The total spin of the ground state of a Heisenberg magnet on a graph of six sites and eight bonds

Site i has spin sᵢ and spin vector Sᵢ (ħ = 1). How large can the total spin of a ground state be, and how much does a larger spin cost?
  (a) H = S₁·S₂ + S₁·S₃ + S₂·S₄ + S₂·S₅ + S₃·S₄ + S₃·S₅ + S₄·S₆ + S₅·S₆, with all spins 1/2
  (b) H = S₁·S₂ + 2S₁·S₃ + S₂·S₄ + S₂·S₅ + S₃·S₄ + S₃·S₅ + S₄·S₆ + 2S₅·S₆, with all spins 1/2
  (c) H = S₁·S₂ + S₁·S₃ + 3S₂·S₄ + 3S₂·S₅ + 3S₃·S₄ + 3S₃·S₅ + S₄·S₆ + S₅·S₆, with all spins 3/2

Bounds are rounded outwards (lower ones down, upper ones up). Percentages come from the rounded numbers as printed.

(a) First take 3a + 3b − 2c, where a = (1,2)(3,4)(5,6), b = (1,3)(2,5)(4,6), c = (1,6)(2,4)(3,5) are products of singlets (↑↓ − ↓↑)/√2. Between two of them, Sᵢ·Sⱼ is −3/4 or 3/4 times the overlap if their bonds link i to j in an odd or even number of steps, and otherwise 0. So
  ⟨a|H|a⟩ = (3/4)(−1 − 1 − 1) = −9/4
  ⟨a|b⟩ = 1/4, ⟨a|H|b⟩ = (3/16)(−1 − 1 − 1 − 1 − 1 − 1 − 1 − 1) = −3/2
  ⟨a|c⟩ = −1/4, ⟨a|H|c⟩ = (−3/16)(−1 − 1 − 1 − 1 − 1 − 1 − 1 − 1) = 3/2
  ⟨b|H|b⟩ = (3/4)(−1 − 1 − 1) = −9/4
  ⟨b|c⟩ = −1/4, ⟨b|H|c⟩ = (−3/16)(−1 − 1 − 1 − 1 − 1 − 1 − 1 − 1) = 3/2
  ⟨c|H|c⟩ = (3/4)(−1 − 1) = −3/2
and ⟨H⟩ = [9·(−9/4) + 18·(−3/2) − 12·(3/2) + 9·(−9/4) − 12·(3/2) + 4·(−3/2)]/[9 + 18·(1/4) − 12·(−1/4) + 9 − 12·(−1/4) + 4] = −219/65 ≤ −3.3692.

If the spins of two groups of sites add up to p ≥ q, the scalar product of their spin vectors is at least −q(p + 1). Two groups of sites whose spins add up to p and q have, at total spin S, a scalar product of at least [S(S+1) − p(p+1) − q(q+1)]/2. When a block's field μ equals one of its allowed values of S, S(S+1)/2 − μS is least there. A multiplet of spin 1 or more has a member with Σᵢ Sᵢᶻ ≥ 1. On it, write H as the sum of the left sides in
  (1/2)[S₁·S₂ − (S₁ + S₂)ᶻ] ≥ (1/2)[(2 − 2·(3/4))/2 − 1] = −3/8
  (1/2)[S₁·S₃ − (S₁ + S₃)ᶻ] ≥ −3/8
  (1/2)[(S₂ + S₆)·(S₄ + S₅) − (S₂ + S₄ + S₅ + S₆)ᶻ] ≥ (1/2)[(2 − 2·2)/2 − 1] = −1
  (1/2)(S₂ + S₃)·(S₁ + S₄ + S₅) ≥ −(1/2)·1·(5/2) = −5/4
  (1/2)[(S₃ + S₆)·(S₄ + S₅) − (S₃ + S₄ + S₅ + S₆)ᶻ] ≥ −1
  Σᵢ Sᵢᶻ ≥ 1
The shared terms add up: 1/2 + 1/2 = 1 for S₁·S₂, S₁·S₃, S₂·S₄, S₂·S₅, S₄·S₆, S₅·S₆, S₃·S₄, S₃·S₅; −1/2 − 1/2 + 1 = 0 for S₁ᶻ, S₂ᶻ, S₃ᶻ, S₆ᶻ, S₄ᶻ, S₅ᶻ. So its energy is at least −3.

Every ground state therefore has spin 0, and reaching spin 1 costs at least −3 + 219/65 = 24/65 ≥ 0.3692. Numerically (uncertified) the two energies are −3.414 and −2.571, so that is 44% of the true cost.

(b) First take 5a + 3b + 2c, where a = (1,3)(2,4)(5,6), b = (1,2)(3,5)(4,6), c = (1,6)(2,3)(4,5). So
  ⟨a|H|a⟩ = (3/4)(−2 − 1 − 2) = −15/4
  ⟨a|b⟩ = 1/4, ⟨a|H|b⟩ = (3/16)(−1 − 2 − 1 − 1 − 1 − 1 − 1 − 2) = −15/8
  ⟨a|c⟩ = −1/4, ⟨a|H|c⟩ = (−3/16)(1 − 2 − 1 + 1 + 1 − 1 + 1 − 2) = 3/8
  ⟨b|H|b⟩ = (3/4)(−1 − 1 − 1) = −9/4
  ⟨b|c⟩ = −1/4, ⟨b|H|c⟩ = (−3/16)(−1 + 2 − 1 + 1 + 1 − 1 − 1 + 2) = −3/8
  ⟨c|H|c⟩ = (3/4)(0) = 0
and ⟨H⟩ = [25·(−15/4) + 30·(−15/8) + 20·(3/8) + 9·(−9/4) + 12·(−3/8)]/[25 + 30·(1/4) + 20·(−1/4) + 9 + 12·(−1/4) + 4] = −4.46.

A multiplet of spin 1 or more has a member with Σᵢ Sᵢᶻ ≥ 1. On it, write H as the sum of the left sides in
  (1/2)[S₁·S₃ − (S₁ + S₃)ᶻ] ≥ −3/8
  (1/2)[S₅·S₆ − (S₅ + S₆)ᶻ] ≥ −3/8
  (1/2)S₁·(S₂ + S₃) ≥ −(1/2)·(1/2)·2 = −1/2
  (1/2)S₃·(S₁ + S₄ + S₅) ≥ −(1/2)·(1/2)·(5/2) = −5/8
  (1/2)S₅·(S₂ + S₃ + S₆) ≥ −5/8
  (1/2)S₆·(S₄ + S₅) ≥ −1/2
  (1/2)[(S₁ + S₄)·(S₂ + S₃) − (S₁ + S₂ + S₃ + S₄)ᶻ] ≥ −1
  (1/2)[(S₂ + S₆)·(S₄ + S₅) − (S₂ + S₄ + S₅ + S₆)ᶻ] ≥ −1
  Σᵢ Sᵢᶻ ≥ 1
Here 1/2 + 1/2 + 1/2 + 1/2 = 2 for S₁·S₃, S₅·S₆; −1/2 − 1/2 + 1 = 0 for S₁ᶻ, S₃ᶻ, S₅ᶻ, S₆ᶻ, S₄ᶻ, S₂ᶻ; 1/2 + 1/2 = 1 for S₁·S₂, S₃·S₄, S₃·S₅, S₂·S₅, S₄·S₆, S₂·S₄. So its energy is at least −4.

Every ground state therefore has spin 0, and reaching spin 1 costs at least −4 + 223/50 = 0.46. Numerically the two energies are −4.512 and −3.362, so that is 40% of the true cost.

(c) First take the state with
  S₂ + S₃ + S₆ (spin 9/2) and S₁ + S₄ + S₅ (spin 9/2) coupled to spin 0, with scalar product −99/4
In a group of sites at its largest spin p, Sᵢ acts as sᵢ/p times the group's spin, and an inner bond gives sᵢsⱼ. This gives ⟨H⟩ = −11/4 − 11/4 + 3·(−11/4) + 3·(−11/4) + 3·(−11/4) + 3·(−11/4) − 11/4 − 11/4 = −44.

A multiplet of spin 3 or more has a member with Σᵢ Sᵢᶻ ≥ 3. On it, write H as the sum of the left sides in
  S₁·S₂ − 2(S₁ + S₂)ᶻ ≥ (6 − 2·(15/4))/2 − 4 = −19/4
  S₁·S₃ − 2(S₁ + S₃)ᶻ ≥ −19/4
  S₄·S₆ − 2(S₄ + S₆)ᶻ ≥ −19/4
  S₅·S₆ − 2(S₅ + S₆)ᶻ ≥ −19/4
  (S₂ + S₃)·(S₄ + S₅) ≥ −3·4 = −12
  2[(S₂ + S₃)·(S₄ + S₅) − (S₂ + S₃ + S₄ + S₅)ᶻ] ≥ 2[(2 − 2·12)/2 − 1] = −24
  4Σᵢ Sᵢᶻ ≥ 12
Here −1·2 − 1·2 + 4 = 0 for S₁ᶻ, S₆ᶻ; −1·2 − 2 + 4 = 0 for S₂ᶻ, S₃ᶻ, S₄ᶻ, S₅ᶻ; 1 + 2 = 3 for S₂·S₄, S₂·S₅, S₃·S₄, S₃·S₅. So its energy is at least −43.

Every ground state therefore has spin at most 2, and reaching spin 3 costs at least −43 + 44 = 1. Numerically the two energies are −44.116 and −38.790, so that is 19% of the true cost.